Entropy of the hard-core lattice gas on the square–octagon lattice

The infinite square–octagon lattice has sites A, B, C and D in each cell (x,y). The bonds are A–B, A–C, A–D(0,−1), B–C(−1,0), B–D, C–D and their translates, where a bare letter means cell 0. Each site holds n = 0 or 1 particles. The Boltzmann weight has a factor (1 − nᵢnⱼ) for each bond. Z sums these weights on a box of N sites with free boundaries. Bound p = lim (ln Z)/N, the entropy per site.

Bounds are rounded outwards (lower ones down, upper ones up). Gaps and percentages come from the printed numbers.

Label sublattices by x + y mod 2, and give the states 0, 1 independent probabilities (1, 0) on A₀, B₁, C₁ and D₀; (1/2, 1/2) on A₁, B₀, C₀ and D₁, which breaks no exclusion. No state has an entropy above p, so p ≥ 0.3465.

Order the sites by y, then x, then letter, and write the weight as a product of one factor W per site, which depends on that site and on a few earlier ones, its shield. Summing over the last site turns its W into a number R(shield), and so on backwards, so each site multiplies Z by between min R and max R. Moving a positive factor from some sites in one W to their translates in another leaves p unchanged, and can make R more even. Each site is numbered 0, and its shield 1, 2, … is the first k of its list, but always includes those before the semicolon, with which it interacts.
A: D(0,−1); C(−1,0), D(1,−1), D(−1,0), D(2,−1), D(3,−1), D(−2,0), D(4,−1), D(−3,0)
B: A, C(−1,0); D(1,−1), D(−1,0), D(2,−1), D(−2,0), D(3,−1), D(−3,0), D(4,−1)
C: A; B, D(1,−1), D(2,−1), D(−1,0), D(3,−1), D(−2,0), D(4,−1), D(−3,0)
D: C, B; D(−1,0), D(−2,0), D(1,−1), D(2,−1), D(−3,0), D(3,−1), D(−4,0)
States that break an exclusion within the shield cannot occur, and are left out.

With nothing moved, only the sites that interact with site 0 matter.
A: W = (1 − n₀n₁), so R(0) = 2, R(1) = 1.
B: W = (1 − n₀n₁)(1 − n₀n₂), so R(00) = 2, R(01) = R(10) = R(11) = 1.
C: W = (1 − n₀n₁), so R(0) = 2, R(1) = 1.
D: W = (1 − n₀n₁)(1 − n₀n₂), so R(00) = 2, R(01) = R(10) = R(11) = 1.
Hence 1 × 1 × 1 × 1 ≤ e^(4p) ≤ 2 × 2 × 2 × 2, and 0.000 ≤ p ≤ 0.694.

At k = 1, move factors from 1 of A to 0 of D; 1 of B to 0 of A; 2 of B to 0 of C; 1 of C to 0 of A; 2 of D to 0 of B and 1 of D to 0 of C.
A: W = (1 − n₀n₁) · (3/2)^n₁ · (3/4)^n₀ · (5/8)^n₀, so R(0) = 1 + 15/32 = 47/32, R(1) = 3/2.
B: W = (1 − n₀n₁)(1 − n₀n₂) · (4/3)^(n₁ + n₂) · (7/9)^n₀, so R(00) = R(11) = 1 + 7/9 = 16/9, R(01) = R(10) = 4/3.
C: W = (1 − n₀n₁) · (3/4)^n₀ · (8/5)^n₁ · (7/9)^n₀, so R(0) = 1 + 7/12 = 19/12, R(1) = 8/5.
D: W = (1 − n₀n₁)(1 − n₀n₂) · (2/3)^n₀ · (9/7)^(n₁ + n₂), so R(00) = 1 + 2/3 = 5/3, R(01) = R(10) = 9/7, R(11) = 81/49.
Hence 47/32 × 4/3 × 19/12 × 9/7 ≤ e^(4p) ≤ 3/2 × 16/9 × 8/5 × 5/3, and 0.345 ≤ p ≤ 0.491.

At k = 2, move factors from 1 of A to 0 of D; 1 of B to 0 of A; 2 of B to 0 of C; 1 of C to 0 of A; 2 of D to 0 of B; 1 of D to 0 of C; 1,2 of B to 0,2 of A and 1,2 of D to 0,2 of C.
A: W = (1 − n₀n₁) · (13/8)^(−2n₀ + n₀n₂ + n₁), so R(00) = 1 + 64/169 = 233/169, R(01) = 1 + 8/13 = 21/13, R(10) = R(11) = 13/8.
B: W = (1 − n₀n₁)(1 − n₀n₂) · (13/8)^(−n₀ + n₁ − n₁n₂ + n₂), so R(00) = 1 + 8/13 = 21/13, R(01) = R(10) = R(11) = 13/8.
C: With the exclusion already obeyed on 1–2, W = (1 − n₀n₁) · (8/13)^(2n₀ − n₀n₂ − n₁), so R(00) = 1 + 64/169 = 233/169, R(01) = 1 + 8/13 = 21/13, R(10) = 13/8.
D: W = (1 − n₀n₁)(1 − n₀n₂) · (8/13)^(n₀ − n₁ + n₁n₂ − n₂), so R(00) = 1 + 8/13 = 21/13, R(01) = R(10) = R(11) = 13/8.
Hence 233/169 × 21/13 × 233/169 × 21/13 ≤ e^(4p) ≤ 13/8 × 13/8 × 13/8 × 13/8, and 0.400 ≤ p ≤ 0.486.

Next, arbitrary moved factors are optimized for each side separately, the lower one by a local search. The upper bound is then the Markov entropy decomposition, which replaces the entropy per site by that of a site given its shield. Gaps are relative to Δ ≈ 0.438, the midpoint of the best bounds.
k | shield states | p ≥ | p ≤ | gap/Δ | time
1 | 12 | 0.420 | 0.482 | 14% | 0.06 s
2 | 15 | 0.429 | 0.441 | 2.7% | 0.07 s
3 | 30 | 0.4375 | 0.4387 | 0.27% | 0.06 s
4 | 52 | 0.43772 | 0.43834 | 0.14% | 0.07 s
5 | 104 | 0.437916 | 0.437998 | 0.019% | 0.08 s
6 | 208 | 0.437948 | 0.437986 | 0.0087% | 0.1 s
7 | 416 | 0.4379690 | 0.4379752 | 0.0014% | 0.2 s
8 | 832 | 0.4379700 | 0.4379727 | 0.00062% | 2 s
9 | 1,664 | 0.43797077 | 0.43797125 | 0.00011% | 4 s

The Bethe approximation, 0.4354, lies 0.59% of Δ below the best lower bound. At k = 7, the upper bound is 0.694 with nothing moved, 0.4813 with one-site factors, 0.438144 with pairs, 0.4379759 with triples and 0.4379752 with four-site factors, as with all factors.

The local distribution that attains the k = 9 upper bound has, uncertified, ⟨nᵢ⟩ = 0.245, against 0.250 in the product state. With an added weight w^(nᵢ) for each site, the bounds on p are these.
w | product state ≥ | k = 7 ≥ | k = 7 ≤
4/5 | 0.293 | 0.3852784 | 0.3852804
7/8 | 0.314 | 0.4059448 | 0.4059480
10/11 | 0.323 | 0.4149613 | 0.4149651
1 | 0.346 | 0.4379690 | 0.4379752
11/10 | 0.370 | 0.4617204 | 0.4617303
8/7 | 0.380 | 0.471452 | 0.471465
5/4 | 0.405 | 0.494734 | 0.494753